Moment hierarchy for the spin-1/2 XY model in a field on a partly diamond-decorated trellis lattice, J = (1, 0.4, 0.3, 1), h = 1.2

Spins 1/2 with Pauli matrices X, Y, Z sit on the infinite trellis lattice with each bond of one kind replaced by a bonded pair of sites, each joined to both its ends. Its 2D cell has six sites (A1, A2, B1 to B4), and A1(1,0) is A1 shifted by (1,0) cells. Each cell's 13 bonds form four symmetry classes:
class 1, J₁ = 1: A1–A1(1,0), A2–A2(1,0) (original bonds, making chains)
class 2, J₂ = 0.4: A1–B1, A1–B2, A1–B3, A1–B4, A2–B1(−1,0), A2–B2, A2–B3(−1,0), A2–B4 (making one-dimensional strands)
class 3, J₃ = 0.3: B1–B3, B2–B4 (making dimers)
class 4, J₄ = 1: A1–A2(0,1) (original bonds, making dimers)
H = Σ J (XᵢXⱼ + YᵢYⱼ) − h Σ Zᵢ counts each bond once, with h = 1.2. Bound the ground-state energy per site, e.

Bounds and proved ranges are rounded outwards (lower ends down, upper ends up). Gaps and percentages come from the printed numbers.

Let t₁, t₂, t₃, t₄ be the means of ⟨XX + YY⟩ over each class and m(A), m(B) those of ⟨Z⟩ over each letter's sites. Then e = (1/3)t₁ + (8/15)t₂ + 0.1 t₃ + (1/6)t₄ − 0.4 m(A) − 0.8 m(B). Averaged over spin rotations about z, a bond has ⟨XX⟩ = ⟨YY⟩ = t/2. Squares give a first bound. Products are symmetrized, so that anticommuting strings cancel, and a string outside H is bounded by ±1.
Call A1 site 0 and A1(1,0), A1(−1,0), B1, B2, B3, B4, A2(0,1) sites 1 to 7, with T₁ = X₀X₁+X₀X₂+Y₀Y₁+Y₀Y₂, T₂ = X₀X₃+X₀X₄+X₀X₅+X₀X₆+Y₀Y₃+Y₀Y₄+Y₀Y₅+Y₀Y₆, T₃ = X₀X₇+Y₀Y₇ and T₄ = Z₀. For V = −2.39 − 0.42 T₁ − 0.03 T₂ − 0.42 T₃ + T₄,
  0 ≤ V² = 5.7121 + 2.0076 T₁ + 0.1434 T₂ + 2.0076 T₃ − 4.78 T₄ + 0.1764 T₁² + 0.0252 T₁T₂ + 0.3528 T₁T₃ − 0.84 T₁T₄ + 0.0009 T₂² + 0.0252 T₂T₃ − 0.06 T₂T₄ + 0.1764 T₃² − 0.84 T₃T₄ + T₄².
On average T₁ = 2t₁, T₂ = 4t₂, T₃ = t₄, T₄ = m(A), T₁² ≤ 12, T₁T₂ ≤ 16, T₁T₃ ≤ 4, T₁T₄ = 0, T₂² ≤ 32 + 4t₃, T₂T₃ ≤ 8, T₂T₄ = 0, T₃² ≤ 4, T₃T₄ = 0 and T₄² = 1, so 4.0152 t₁ + 0.5736 t₂ + 0.0036 t₃ + 2.0076 t₄ − 4.78 m(A) ≥ −11.5793.
Call B1 site 0 and A1, A2(1,0), B3 sites 1 to 3, with T₁ = X₀X₁+X₀X₂+Y₀Y₁+Y₀Y₂, T₂ = X₀X₃+Y₀Y₃ and T₃ = Z₀. For V = −1.36 − 0.28 T₁ − 0.12 T₂ + T₃,
  0 ≤ V² = 1.8496 + 0.7616 T₁ + 0.3264 T₂ − 2.72 T₃ + 0.0784 T₁² + 0.0672 T₁T₂ − 0.56 T₁T₃ + 0.0144 T₂² − 0.24 T₂T₃ + T₃².
On average T₁ = 2t₂, T₂ = t₃, T₃ = m(B), T₁² ≤ 12, T₁T₂ = 2t₂, T₁T₃ = 0, T₂² ≤ 4, T₂T₃ = 0 and T₃² = 1, so 1.6576 t₂ + 0.3264 t₃ − 2.72 m(B) ≥ −3.848.
Multiplying by 0.08302 and 0.293 and adding gives e ≥ −2.08878 + R, with the remainder R = −0.000009 t₁ + 0.00004 t₂ + 0.00407 t₃ − 0.000005 t₄ − 0.00317 m(A) − 0.00304 m(B) (rounded away from zero). Since t₁ ≤ 2, t₂ ≥ −2, t₃ ≥ −2, t₄ ≤ 2, m(A) ≤ 1 and m(B) ≤ 1, R ≥ −0.01446. So e ≥ −2.1033.

Any state bounds e from above. These repeat a unit along the given cell vectors, perhaps with commuting or disjoint gates on top, so that interval arithmetic can evaluate them on the infinite lattice.
optimized unit | repeated by | e ≤
24 unentangled spins | (2,0) (0,2) | −1.4396
twelve spins with 26 commuting gates exp(−iθSᶻSᶻ), one a bond, in local axes | (2,0) (1,−1) | −1.4866
one 16-site and four 2-site clusters | (3,1) (1,−1) | −1.4804
one 12-site cluster joined by one 4-site gate | (2,0) (1,−1) | −1.4911

The matrix ⟨P†Q⟩ over any list of operators is positive semidefinite in every state. A ground state averaged over symmetries keeps its energy, so entries can be equated under translations and 8 point operations, and many vanish or coincide by spin symmetries and time reversal. Optimizing over the remaining entries, or moments, is a semidefinite program, whose dual certificate is verified in interval arithmetic. Lists are centred on A1 and B1, with 1 included, and reach is the sum of an operator's sites' distances from the centre, in bonds. For example, with A1, A1(1,0), B1, A2(0,1) as sites 0 to 3, the matrix's real part includes
P \ Q | X₀ | X₁ | X₂ | iZ₀Y₂ | iZ₀Y₃
X₀ | 1 | (1/2)t₁ | (1/2)t₂ | (1/2)t₂ | (1/2)t₄
X₁ | (1/2)t₁ | 1 | ⟨X₁X₂⟩ | 0 | 0
X₂ | (1/2)t₂ | ⟨X₁X₂⟩ | 1 | −⟨Z₀Z₂⟩ | 0
iZ₀Y₂ | (1/2)t₂ | 0 | −⟨Z₀Z₂⟩ | 1 | ⟨Y₂Y₃⟩
iZ₀Y₃ | (1/2)t₄ | 0 | 0 | ⟨Y₂Y₃⟩ | 1

rung | operators added (how many at each centre) | moments | e ≥ | relative gap to −1.4911 | seconds
1 | X, Y, Z to reach 1 (24+12); H's own bond strings to reach 1 (14+6) | 40 | −1.7212 | 15% | <0.1
2 | X, Y, Z to reach 3 (156+114); H's own bond strings to reach 4 (84+42) | 661 | −1.6526 | 11% | 0.5
3 | other Pauli strings on bonds to reach 2 (63+35) | 1077 | −1.5595 | 4.6% | 1
4 | X, Y, Z to reach 5 (405+342); H's own bond strings to reach 6 (188+130); other Pauli strings on bonds to reach 4 (294+147) | 4028 | −1.5471 | 3.8% | 34

Starting from rung 3's −1.5595, each group of operators is either dropped or extended by one shell, and the extensions' gains were used to choose rung 4:
operators | e ≥ if dropped | next reach (how many) | moments | e ≥ if extended
X, Y, Z | −1.6477 | 4 (264+222) | 1530 | −1.5552
H's own bond strings | −1.5612 | 5 (152+106) | 1501 | −1.5580
other Pauli strings on bonds | −1.6526 | 3 (217+105) | 1848 | −1.5513
Dropping other Pauli strings on bonds costs most, 0.0931 or 136% of that rung's gap. Of the extensions that were run, that of other Pauli strings on bonds gains most, 0.0082 or 12% of that rung's gap.

Rung 4 raises the −2.1033 worked out above to −1.5471, with a separate certificate that isn't printed. So −1.5471 ≤ e ≤ −1.4911, which is 0.0515 to 0.1075 below the unentangled state's −1.4396. Minimizing and maximizing a mean under rung 3 and e ≤ −1.4911 bounds it too.
symmetry-averaged mean | rung 4, uncertified | best trial state | proved range
t₁ | −1.078 | −1.004 | −1.314 to −0.681
t₂ | −0.321 | −0.222 | −0.619 to −0.035
t₃ | 0.136 | 0.099 | not run
t₄ | −1.111 | −1.060 | not run
m(A) | 0.249 | 0.283 | not run
m(B) | 0.932 | 0.948 | ≥ 0.753
XX on A1–B1(−1,0) (2 steps) | 0.110 | not run | −0.031 to 0.284
XX on A1–A2 (2 steps) | 0.043 | not run | −0.204 to 0.271
XX on A1–B1(0,1) (3 steps) | −0.102 | not run | −0.284 to 0.059
XX on A1–A2(−1,0) (3 steps) | −0.108 | not run | not run
XX on A1–B1(1,1) (4 steps) | 0.073 | not run | not run

At other values of h, rung 3 and a state with commuting gates, its repeating unit and angles chosen afresh for each row, give these bounds, beside some of the rung's uncertified means:
h | e ≥ | e ≤ | relative gap | m(A) | m(B) | XX on A1–B1(−1,0)
0.45 | −1.0762 | −0.9960 | 8.1% | 0.07 | 0.81 | 0.19
0.7 | −1.2257 | −1.1464 | 6.9% | 0.13 | 0.87 | 0.16
0.95 | −1.3878 | −1.3111 | 5.9% | 0.19 | 0.91 | 0.14
1.45 | −1.7390 | −1.6712 | 4.1% | 0.31 | 0.95 | 0.10
1.7 | −1.9263 | −1.8642 | 3.3% | 0.37 | 0.96 | 0.08
2.2 | −2.3234 | −2.2747 | 2.1% | 0.51 | 0.98 | 0.05